O(3) quantum rotors on the triangular bilayer

Each site of the infinite triangular bilayer (one layer directly above the other) has a unit vector n with 3 components, whose squared angular momentum L² has levels l(l + 1). A site has 6 in-plane bonds and 1 interlayer bond.
H = ½ Σ L_i² − (2/3) Σ_in-plane n_i·n_j − (1/6) Σ_interlayer n_i·n_j.
Bound the ground-state energy per site, e.

Bounds are rounded outwards (lower ones down, upper ones up). Gaps come from the printed bounds.

Write the coupling as −(25/12)n·γn, where the matrix γ has 0.16 on in-plane bonds and 0.04 on interlayer bonds. Then −1 ≤ γ ≤ 1, and dropping L² gives e ≥ −25/12. Next give each bond the share |γ_ij| of its ends' kinetic energy. Its ground state is rotation invariant, and there it is |γ_ij| times the pendulum L² − (25/6) cos θ, with cos θ = n_i·n_j, which is tridiagonal on the zonal harmonics C_l, since cos θ C_l = ((l + 1)C_(l+1) + l C_(l−1))/(2l + 1). Its off-diagonal entries are negative, so putting any positive numbers in place of the C_l bounds it by the least ratio of a row's value to its C_l. Successive ratios C_l/C_(l−1) = 0.435, 0.223, 0.132, 0.095, 1, 1, … give at least −1.814. The shares add up to ½ per site, so e ≥ −0.907.

Completing a square gives L_i² ≥ div F_i − F_i² for any tangent field F_i. For a matrix B = b(γ), let F_i be the part of (Bn)_i tangent to the sphere, and s = n_i·(Bn)_i. Then L_i² ≥ 2(B_ii − s) + s² − (Bn)_i², and s² − 2s ≥ −1. What is left of H is a quadratic form in unit vectors, which its extreme eigenvalue bounds, so
e ≥ tr b − 1/2 − ½ max(b² + (25/6)γ),
with the trace taken per site and the maximum over −1 ≤ γ ≤ 1. Closed walks, with steps u = 0.16 and v = 0.04, give tr γ² = 6u² + v² = 0.1552, tr γ³ = 12u³ = 0.049152, tr γ⁴ = 90u⁴ + 36u²v² + v⁴ ≈ 0.0605, tr γ⁵ = 360u⁵ + 120u³v² ≈ 0.0385 and tr γ⁶ = 2040u⁶ + 1350u⁴v² + 90u²v⁴ + v⁶ ≈ 0.0356, while tr γ = 0.
b = 1.78 − 1.17γ has tr b = 1.78 and b² + (25/6)γ = 3.1684 + (11/7500)γ + 1.3689γ² ≤ 4.539, so e ≥ −0.990.
b = 2.04 − 1.16γ − 0.67γ² has tr b ≈ 1.93602 and b² + (25/6)γ = 4.1616 − (2123/3750)γ − 1.388γ² + 1.5544γ³ + 0.4489γ⁴ ≤ 4.211, so e ≥ −0.670.
b = 2.05 − 1.04γ − 0.51γ² − 0.31γ³ has tr b ≈ 1.95561 and b² + (25/6)γ = 4.2025 − (73/750)γ − 1.0094γ² − 0.2102γ³ + 0.9049γ⁴ + 0.3162γ⁵ + 0.0961γ⁶ ≤ 4.205, so e ≥ −0.647.
The spherical model's b = √(25/6 − (25/6)γ) has tr b ≥ 1.9825 by Gauss quadrature, so e ≥ −0.601, which is the spin-wave energy less 1/2.

From above, independent rotors with |ψ|² = exp(κ cos θ) have ⟨cos θ⟩ = m(κ) = coth κ − 1/κ and energy ¼κm − (25/12)m². At κ = 3.4, m = 0.7081 and e ≤ −0.442. If |ψ|² is the distribution of the directions of correlated Gaussian vectors, the bound is only −0.291.

The table collects the lower bounds, by the degree of b. Gaps to −0.442 are relative to the best trial state's |e|, 0.442.
method | e ≥ | gap | seconds
single bonds | −0.907 | 105% | –
degree 1 | −0.990 | 124% | 0.005
degree 2 | −0.670 | 52% | 0.007
degree 3 | −0.647 | 46% | 0.01
degree 5 | −0.614 | 39% | 0.02
degree 8 | −0.604 | 37% | 0.07
square root | −0.601 | 36% | 0.2
So −0.601 ≤ e ≤ −0.442. Second-order perturbation theory gives −(3 × 4/9 + 1/2 × 1/36)/6 ≈ −0.225, above a trial state. Spin waves give −25/12 + 1.983 ≈ −0.10, above a trial state.

With N components, the coupling scaled as N(N − 1), and the better lower bound's gap relative to the size of the upper bound:
N | factor | e ≥ (bonds) | e ≥ (square root) | e ≤ | state | gap
2 | 1/3 | −0.317 | −0.248 | −0.168 | product | 48%
5 | 10/3 | −2.92 | −1.71 | −1.31 | product | 31%
9 | 12 | −10.26 | −5.53 | −4.40 | product | 26%
16 | 40 | −33.75 | −17.42 | −15.30 | Gaussian | 14%
32 | 496/3 | −138.22 | −69.46 | −65.12 | Gaussian | 6.7%